Stretching zero-point energy of oxalyl chloride

Consider the 5 bonds of oxalyl chloride (SMILES O=C(Cl)C(=O)Cl), with the dihedral O–C–C–O near 180°, leaving out all other motion: 1 is C–C (1.559 Å, a = 1.96 Å⁻¹); 2 and 3 are C–O (1.183 Å, a = 2.28 Å⁻¹); 4 and 5 are C–Cl (1.765 Å, a = 1.8 Å⁻¹). With Δrᵢ a bond's extension and aᵢ its Morse parameter, let xᵢ = aᵢΔrᵢ ∈ ℝ, pᵢ = −i∂/∂xᵢ and yᵢ = 1 − exp(−xᵢ). Wilson's kinetic matrix and B3LYP/def2-SVP force constants, rounded and without couplings under 0.4%, give symmetric matrices g and f. In cm⁻¹, H = p·gp + y·fy, with

p·gp = 10.8p₁² + 12.8(p₂² + p₃²) + 6.11(p₄² + p₅²) − 7.1(p₁p₂ + p₁p₃) − 3.6(p₁p₄ + p₁p₅) − 6.4(p₂p₄ + p₃p₅),
y·fy = 23100y₁² + 73700(y₂² + y₃²) + 23600(y₄² + y₅²) + 7300(y₁y₂ + y₁y₃) + 3100(y₁y₄ + y₁y₅) + 13000(y₂y₄ + y₃y₅) + 1700(y₂y₅ + y₃y₄) + 930y₄y₅.

Bound its lowest eigenvalue E. All claims are about this model, not about experiment.

Bounds, including any figure marked "at least", are rounded outwards (lower ones down, upper ones up); within lower bounds, ε and d·η/2 are rounded up. The percentages below come from the printed numbers.

Uncoupled, each bond would be a Morse oscillator with energy √(gᵢᵢfᵢᵢ) − gᵢᵢ/4, in all 496.780 + 2·968.067 + 2·378.204 = 3189.322. Since |2gᵢⱼpᵢpⱼ| ≤ ε(gᵢᵢpᵢ² + gⱼⱼpⱼ²) for ε = |gᵢⱼ|/√(gᵢᵢgⱼⱼ), and likewise for f, paying for the cross terms leaves the shares (−0.048, 0.336, 0.336, 0.416, 0.416) of the gᵢᵢ and (0.688, 0.734, 0.734, 0.736, 0.736) of the fᵢᵢ. With a share that is negative, this way of separating the bonds gives no useful bound.

Completing a square with any vector field F(x) gives p·gp ≥ div F − F·g⁻¹F. Take F = N(y − η) for a matrix N with diagonal d, so that div F = Σdᵢ(1 − yᵢ), and put η = f⁻¹d/2. What remains is a quadratic form, and

E ≥ tr N − d·η/2 whenever f − Nᵀg⁻¹N ⪰ 0.

For N = diag(204, 654.9, 654.9, 214.1, 214.1) that matrix has the pivots 16300, 22000, 14300, 7240, 20.3, and E ≥ 1942 − 3.56. The choice N = √(gf) makes the matrix vanish. Its trace is half the sum of the harmonic frequencies 544.3, 701.0, 974.6, 1916.6, 1924.3, which before their rounding is at least 3030.38. It has d = (446.29, 950.98, 950.98, 341.06, 341.06) and η = (0.00723, 0.00560, 0.00560, 0.00491, 0.00491), whose unrounded values give d·η/2 ≤ 8.62.

From above, take the product of exp(−bᵢ(1 − mᵢ)xᵢ + bᵢyᵢ), with b = (46.25, 75.88, 75.88, 62.15, 62.15) and means ⟨y⟩ = m = (0.00828, 0.00562, 0.00562, 0.00564, 0.00564). Its energy is 1591.08 (kinetic) + 1591.06 (variances) + 9.67 (m·fm). Ritz's method multiplies it by polynomials in y. Each distance below is to the best opposite bound, 3021.76 or 3022.28, relative to the anharmonic correction 8.62.

method | bound | distance | time
N diagonal | ≥ 1938.44 | 12600% | 20 ms
N on bonds that meet (17 entries) | ≥ 2995.8 | 307% | 30 ms
N full (25 entries) | ≥ 3021.76 | 6.0% | 8 ms
degree 0 (1 function) | ≤ 3191.9 | 1970% | 40 ms
degree 2 (21 functions) | ≤ 3045.4 | 274% | 40 ms
degree 4 (126 functions) | ≤ 3026.1 | 50% | 50 ms
degree 6 (462 functions) | ≤ 3023.0 | 14% | 60 ms
degree 8 (1287 functions) | ≤ 3022.40 | 7.4% | 90 ms
degree 12 (6188 functions) | ≤ 3022.28 | 6.0% | 300 ms

So 3021.76 ≤ E ≤ 3022.28 for oxalyl chloride, and the uncoupled value is too high by at least 160.

Forcing some entries of N to zero, and maximizing its trace again, shows what the 5 kinds of pair with the largest |NᵢⱼNⱼᵢ| are worth; the loss is the fall in the lower bound. Couplings are relative to the geometric mean of the diagonal, and the correlation of the y's is the Ritz state's.

pairs | bonds | in g | in f | correlation | loss
(1,2) (1,3) | C–C, C–O | −0.302 | 0.088 | −0.187 | 250
(1,4) (1,5) | C–C, C–Cl | −0.222 | 0.066 | −0.176 | 170
(2,3) | C–O, C–O | 0 | 0 | 0.005 | 4.1
(4,5) | C–Cl, C–Cl | 0 | 0.020 | −0.022 | 3.7
(2,4) (3,5) | C–O, C–Cl | −0.362 | 0.156 | −0.239 | 310

Gaps and ratios use the printed bounds unless stated. Intermediate decimals and uncertified values are each rounded from full precision. The final lower bound is that of the full N, kept to eight decimals.